Three protons and eight neutrons in the 0g9/2 shell with a Gaussian force: bounds on the lowest I = 29/2, T = 5/2 level

Three protons and eight neutrons occupy one j = 9/2 orbit, a finite basis of 20 states, as in the simplest model of ⁹¹Tc on a ⁸⁰Zr core. In MeV,
H = −2 n₀ − 1.68 n₁ − 1.28 n₂ − 0.97 n₃ − 0.77 n₄ − 0.66 n₅ − 0.59 n₆ − 0.61 n₇ − 0.58 n₈ − 1.29 n₉,
where n_J counts the pairs of angular momentum J = 0, …, 9 (isospin 1 for even J, 0 for odd). The pair energies come, scaled and rounded, from an attraction ∝ exp(−r²/μ²) that is the same in all partial waves, with μ = 1 in units of the oscillator length. Bound E, the lowest of the seven levels with total spin I = 29/2 and isospin T = 5/2.

Bounds are rounded outwards (lower ones down, upper ones up), and the certificate's collected terms down. Gaps and percentages come from the printed numbers.

⟨H⟩ depends only on the mean n_J ≥ 0, so minimizing it under any conditions that every state obeys bounds E from below. There are 11·10/2 = 55 pairs, so E ≥ 55·(−2) = −110. Written as a sum over pairs, T² fixes Y = n₀ + n₂ + n₄ + n₆ + n₈ at T(T + 1)/2 + 3·11·9/8 = 83/2. Likewise I² fixes X = 2 n₁ + 6 n₂ + 12 n₃ + 20 n₄ + 30 n₅ + 42 n₆ + 56 n₇ + 72 n₈ + 90 n₉ at I(I + 1) + 11·9·j(j + 1) = 899/4 + 9801/4 = 2675. These sum rules give −71.63, at n₀ = 191/9, n₈ = 365/18 and n₉ = 27/2.

The square of the rank-k multipole operator (k = 2, …, 9) can't be negative. Recoupled into pairs, it is G_k = 11 + 2 Σ R_k(J) n_J ≥ 0, with R_k(J) = −10(−1)^J{9/2 9/2 J; 9/2 9/2 k} (a 6j symbol). The isovector one (k ≥ 1) is G′_k = 33 + 2 (Σ_(J even) − 3 Σ_(J odd)) R_k(J) n_J ≥ 0. The nine holes form pairs too. In a channel of w = 2J + 1 (singlet) or 3(2J + 1) (triplet) states, reordering the operators counts h_J = n_J + w(1 − 2·11/20) ≥ 0 of them, so n₀ ≥ 3/10, n₁ ≥ 3/10, n₂ ≥ 3/2, n₃ ≥ 7/10, n₄ ≥ 27/10, n₅ ≥ 11/10, n₆ ≥ 39/10, n₇ ≥ 3/2, n₈ ≥ 51/10 and n₉ ≥ 19/10. The SO(5) quasi-spin Casimir gives n₀ = [(11 − v)(15 − v)/4 + t(t + 1) − 35/4]/10 at seniority v and reduced isospin t. State counting allows (v, t) = (5, 3/2) and (5, 1/2), with n₀ = 1 and 7/10, so 7/10 ≤ n₀ ≤ 1.

Of these 29 inequalities the minimum violates 17. Each step imposes the violated one that raises the bound most. Only the closest runners-up are named, and bounds come from the unrounded minima.
1. G₃ = 11 − (6006 n₀ + 4550 n₁ + 2093 n₂ − 555 n₃ − 2429 n₄ − 2709 n₅ − 1120 n₆ + 1568 n₇ + 2940 n₈ − 1764 n₉)/3003 is −43.4 there. Imposing G₃ ≥ 0 gives E ≥ −57.43, at n₀ ≈ 11.06, n₆ ≈ 24.40, n₈ ≈ 6.04 and n₉ = 27/2. In its place, n₀ ≤ 1 would give −58.35, G₉ (which was −31) would give −61.25 and G₅ (which was −40) would give −61.81.
2. G′₁ = 33 − (198 n₀ − 570 n₁ + 174 n₂ − 450 n₃ + 118 n₄ − 234 n₅ + 30 n₆ + 78 n₇ − 90 n₈ + 486 n₉)/99 is −57.3 there. Imposing G′₁ ≥ 0 gives E ≥ −50.89, at n₀ ≈ 5.33, n₁ ≈ 4.03, n₆ ≈ 26.34, n₈ ≈ 9.84 and n₉ ≈ 9.47. In its place, G₉ (which was −12) would give −53.29, n₀ ≤ 1 would give −54.54 and n₇ ≥ 3/2 would give −55.10.
3. Imposing n₇ ≥ 3/2 gives E ≥ −49.50, at n₀ ≈ 5.22, n₁ ≈ 3.45, n₆ ≈ 26.59, n₇ = 3/2, n₈ ≈ 9.69 and n₉ ≈ 8.55. In its place, G′₂ (which was −38) would give −49.84.
4. Imposing n₀ ≤ 1 gives E ≥ −48.70, at n₀ = 1, n₁ ≈ 3.45, n₂ ≈ 3.14, n₄ ≈ 17.20, n₇ = 3/2, n₈ ≈ 20.16 and n₉ ≈ 8.55. In its place, G₅ (which was −11) would give −48.85.
5. G′₂ = 33 + (66 n₀ − 174 n₁ + 43 n₂ − 69 n₃ + n₄ + 57 n₅ − 32 n₆ + 96 n₇ − 12 n₈ − 108 n₉)/33 is −9.5 there. Imposing G′₂ ≥ 0 gives E ≥ −48.07, at n₀ = 1, n₁ ≈ 2.57, n₂ ≈ 4.27, n₄ ≈ 15.76, n₅ ≈ 1.29, n₇ = 3/2, n₈ ≈ 20.47 and n₉ ≈ 8.14. In its place, n₅ ≥ 11/10 would give −48.16.
6. G₄ = 11 + (2574 n₀ + 1534 n₁ + 39 n₂ − 1041 n₃ − 1051 n₄ − 51 n₅ + 984 n₆ + 664 n₇ − 1116 n₈ + 324 n₉)/1287 is −11.7 there. Imposing G₄ ≥ 0 gives E ≥ −47.60, at n₀ = 1, n₁ ≈ 2.17, n₂ ≈ 5.89, n₄ ≈ 9.80, n₅ ≈ 1.88, n₆ ≈ 6.78, n₇ = 3/2, n₈ ≈ 18.03 and n₉ ≈ 7.95. In its place, n₆ ≥ 39/10 would give −47.80.
7. Imposing n₃ ≥ 7/10 gives E ≥ −47.52, at n₀ = 1, n₁ ≈ 1.7633, n₂ ≈ 6.1984, n₃ = 7/10, n₄ ≈ 9.1305, n₅ ≈ 1.5611, n₆ ≈ 7.2561, n₇ = 3/2, n₈ ≈ 17.9150 and n₉ ≈ 7.9756.
Now all 29 hold. For a certificate, subtract the conditions with rounded multipliers, collect terms, and give all 55 pairs the lowest coefficient:
H ≥ H − 0.2874 G₃ − 0.1091 G′₁ − 0.4493 h₇ − 0.3868 (1 − n₀) − 0.06768 G′₂ − 0.03988 G₄ − 0.1214 h₃ − 0.5473 (Y − 83/2) − 0.009678 (X − 2675)
≥ 39.5399 − 1.5827 n₀ − 1.5828 n₁ − 1.5828 n₂ − 1.5828 n₃ − 1.5828 n₄ − 1.5828 n₅ − 1.5828 n₆ − 1.5828 n₇ − 1.5828 n₈ − 1.5829 n₉
≥ 39.5399 − 55·1.5829 ≥ −47.52.
Leaving out one group at a time, the linear program falls to −50.47 without the odd-rank G_k, to −48.87 without the G′_k, to −48.26 without the hole pairs, to −47.97 without seniority and to −47.71 without the even-rank G_k.

Trial states in this sector bound E from above. One of greatest G₂, with n_J ≈ 0.75, 0.77, 4.74, 1.42, 7.53, 2.18, 11.33, 3.53, 17.15, 5.60, gives E ≤ −43.49. The best I = 29/2, T = 5/2 vector in 16 determinants (10 ms), with n_J ≈ 0.86, 0.83, 4.57, 1.32, 7.51, 2.09, 11.62, 3.64, 16.94, 5.62, gives E ≤ −43.56. The best vector's excess of 3.96 MeV over −47.52 comes from the certificate's terms (multiplier times value in the unrounded state), led by 0.1091·11.4 for G′₁ (31%), 0.4493·2.14 for h₇ (24%), 0.06768·12.1 for G′₂ (21%), 0.2874·2.18 for G₃ (16%) and 0.03988·4.06 for G₄ (4%).

For O of the form a†a†a† (T1) or a†a†a (T2), the three-body terms of O†O + OO† ≥ 0 cancel, which leaves 49 matrix conditions on the n_J, of size ≤ 10. Step 7 violates 23, above all T2 at rank 5/2 and isospin 1/2. That one implies 38 n₀ − 23 n₁ + 21 n₂ − 4 n₃ + 2 n₄ + 11 n₅ + 22 n₆ + 109 n₇ − 28 n₈ − 31 n₉ ≥ 0, where step 7 has −265, and this cut alone gives −46.81. With all 49, a minimum (uncertified) has n_J ≈ 1.00, 1.07, 5.20, 1.16, 7.52, 1.87, 10.76, 3.01, 17.02, 6.39.
conditions | E ≥ | gap | time
sum rules | −71.63 | 1977% | <1 ms
linear program | −47.52 | 279% | 3 ms
+ T1 | −46.09 | 178% | 30 ms
+ T2 | −44.91 | 95% | 70 ms
Gaps to the upper bound are shares of the 1.42 MeV spread of the pair energies. So −44.91 ≤ E ≤ −43.56 MeV, with the lower bound from the T2 row, whose own certificate isn't printed.

Adding ⟨H⟩ ≤ −43.56 and extremizing each n_J encloses its mean in the true lowest state.
J | linear program | + T1, T2
0 | 0.70 to 1.00 | 0.70 to 1.00
1 | 0.30 to 2.99 | 0.30 to 1.51
2 | 1.50 to 8.39 | 3.37 to 5.94
3 | 0.70 to 4.78 | 0.70 to 2.60
4 | 4.46 to 13.23 | 6.29 to 9.92
5 | 1.10 to 5.04 | 1.38 to 3.30
6 | 7.25 to 17.88 | 10.08 to 14.25
7 | 1.50 to 6.13 | 2.52 to 4.55
8 | 12.61 to 19.70 | 15.31 to 17.92
9 | 4.88 to 8.01 | 5.30 to 6.47